Weighted clusters for the spin-1/2 ring-exchange model on a 3/8-depleted body-centred cubic lattice, J = (1, 1), K = 0.1

Spins 1/2 sit on an infinite body-centred cubic lattice with 3/8 of its sites removed. Its 3D cell has five sites (A1, A2, B1, B2, C), and B1(−1,−1,−1) is B1 shifted by (−1,−1,−1) cells. Each cell's twelve bonds form two symmetry classes:
class 1, J₁ = 1: A1–B1, A1–B1(−1,−1,−1), A1–B2, A1–B2(0,1,0), A2–B1, A2–B1(0,−1,0), A2–B2, A2–B2(1,1,1) (making sheets)
class 2, J₂ = 1: A1–C, A1–C(−1,0,0), A2–C, A2–C(0,0,1) (making sheets)
H = Σ J Sᵢ·Sⱼ + K Σ R counts each bond once, with K = 0.1 and ħ = 1. Each cell has a term R on the rings A1–B1(−1,−1,−1)–A2(−1,0,−1)–B2(0,1,0) and A1–B1–A2–B2. It is the cyclic permutation of the four spins plus its inverse. Bound the ground-state energy per site, e.

Bounds are rounded outwards (lower ones down, upper ones up). Gaps and percentages come from the printed numbers.

Let c₁, c₂ be the means of ⟨S·S⟩ over each class and r that of ⟨R⟩ over the rings. Then e = 1.6 c₁ + 0.8 c₂ + 0.04 r. One bond has S·S = −3/4, 1/4 at total spin 0, 1, with levels −0.75, 0.25. R lies between −2 and 2. Term by term, e ≥ −(12/5) × 0.75 − (2/5) × 0.2 = −1.8800.

Any state bounds e from above. These repeat a unit along the given cell vectors, perhaps with commuting or disjoint gates on top, so that interval arithmetic can evaluate them on the infinite lattice.
optimized unit | repeated by | e ≤
five unentangled spins | (1,0,0) (0,1,0) (0,0,1) | −0.6 + 10⁻⁶
one 15-site cluster | (1,1,−1) (1,0,1) (0,1,1) | −0.6889
one 15-site cluster joined by three 4-site and one 3-site gate | (1,1,−1) (1,0,1) (0,1,1) | −0.7301

For Anderson's cluster bound, spread one cell's total couplings, 8 for c₁, 4 for c₂ and 0.2 for r, over the matching terms in a cluster, to make an operator W. Averaged over its symmetry copies, ⟨W⟩ = 5e in the ground state, so e ≥ λ/5 for its lowest eigenvalue λ. The weights can be tuned, and other terms added with weights that cancel over equivalent places, since neither changes that average. These are six of 50 clusters tried with tuned weights, each the best trade-off of bound and simplicity in its size range, except V, picked as a weaker contrast:
I, a class-1 bond with five of its eight neighbours: A1, B1, A2, C, B2, B2(0,1,0), C(−1,0,0)
II, A1 with its six neighbours and two further sites: A1, C, C(−1,0,0), A2, A2(−1,0,−1), B1, B2, B2(0,1,0), B1(−1,−1,−1)
III, A1 with its six neighbours and four further sites: A1, C, C(−1,0,0), A2, A2(−1,0,−1), C(0,0,1), C(−1,0,−1), B1, B2, B2(0,1,0), B1(−1,−1,−1)
IV, A1 with its six neighbours and six further sites: A1, C, C(−1,0,0), A2, A2(−1,0,−1), A2(−1,0,0), A2(0,0,−1), C(0,0,1), C(−1,0,−1), B1, B2, B2(0,1,0), B1(−1,−1,−1)
V, C with its four neighbours and eight further sites: C, A1, A2, A1(1,0,0), A2(0,0,−1), B1, B2, B1(0,−1,−1), B2(1,1,0), C(1,0,0), C(−1,0,0), C(0,0,1), C(0,0,−1)
VI, a class-1 square with its twelve neighbours: A1, B1, A2(0,1,0), B2(0,1,0), C, C(−1,0,0), C(0,1,0), C(0,1,1), A2, A1(0,1,0), A2(−1,0,−1), A1(1,1,1), B2, B1(0,1,0), B1(−1,−1,−1), B2(1,2,1)

The table has certified lower bounds on e, with the number of free weights in brackets. The gap is from a row's best bound to the best trial state's energy, relative to 0.7401, that state's depth below the infinite-temperature energy 0.01.
cluster | sites | bonds by class | equal weights | tuned weights | added pair terms | added four-site terms | gap | seconds
I | 7 | 5+3 | −0.8761 | −0.8377 (6) | −0.8369 (10) | −0.8362 (40) | 14% | 0.2
II | 9 | 8+4 | −0.8710 | −0.7978 (2) | none free | −0.7978 (5) | 9.1% | 0.2
III | 11 | 8+6 | −0.8343 | −0.7963 (3) | −0.7902 (6) | −0.7900 (34) | 8.1% | 0.9
IV | 13 | 8+8 | −0.8719 | −0.7959 (4) | −0.7890 (8) | not run | 8.0% | 1
V | 13 | 8+8 | −0.8754 | −0.8750 (1) | none free | none free | 20% | 0.5
VI | 16 | 16+8 | −0.8532 | −0.7886 (4) | −0.7787 (11) | not run | 6.6% | 19
On VI, tuned weights close 52% of the gap from −0.8532 and added pair terms 8.0%. The 11 sites of III beat the 13 of V by 0.085.

Number the sites of II from 1 to 9. Each row's terms share its weight evenly.
for | terms | equal weight | mean in a ground state of that W | tuned weight
c₁ | 1–6, 1–7, 1–8, 1–9 | 4 | −0.307 | 7.7
c₁ | 4–6, 4–7, 5–8, 5–9 | 4 | −0.395 | 0.3
c₂ | 1–2, 1–3 | 2 | −0.342 | 4
c₂ | 2–4, 3–5 | 2 | −0.442 | 0
r | 1–6–4–7, 1–9–5–8 | 0.2 | 0.097 | 0.2
Equal weights let c₁ be −0.395 on 4–6 but −0.307 on the equivalent 1–6. Tuning gives these two terms the weights 0.075 and 1.9, and both means become −0.327 in a mixture of the tuned W's lowest states. For total Sᶻ = 1/2, 3/2, 5/2, 7/2, 9/2, W's lowest levels are −3.9892, −3.9892, −3.9600, −3.9072, 3.4000. With these rounded weights, interval Cholesky factorization proves W ≥ −3.9892, so e ≥ −0.7979. The table's −0.7978 comes from a separate certificate, with the weights tuned to seven decimals.

The best lower bound is the table's entry for VI with added pair terms, whose certificate isn't printed. So −0.7787 ≤ e ≤ −0.7301, which is 0.1301 to 0.1787 below the unentangled state's −0.6. Diagonalizing 20 sites with periods (1,1,2) (1,1,0) (1,−1,0) gives an uncertified −0.7656.
uncertified mean | optimum of cluster VI | best trial state | difference × coefficient in e
c₁ | −0.3083 | −0.3045 | 0.0061
c₂ | −0.3547 | −0.3064 | 0.0386
r | −0.0409 | 0.0537 | 0.0038
The last column adds up to 0.0485, which differs from cluster VI's gap of 0.0486 owing to rounding.

Retuning cluster IV, without added terms, at other values of K gives these bounds, beside its uncertified means:
K | e ≥ | c₁ | c₂ | r
−0.5 | −0.8970 | −0.33 | −0.26 | 0.78
−0.3 | −0.8429 | −0.34 | −0.29 | 0.56
−0.1 | −0.8085 | −0.34 | −0.32 | 0.30
0.3 | −0.8107 | −0.31 | −0.34 | −0.39
0.5 | −0.8578 | −0.28 | −0.32 | −0.77
0.9 | −1.0212 | −0.25 | −0.23 | −1.22
Used as a trial state at another K, the original ground state has energy e + (0.4 r)(K − 0.1), which can't be below that row's bound. Since e ≤ −0.7301, K = 0.5 gives r ≥ (−0.8578 + 0.7301)/0.16 ≥ −0.799 and K = −0.5 gives r ≤ (−0.8970 + 0.7301)/(−0.24) ≤ 0.696.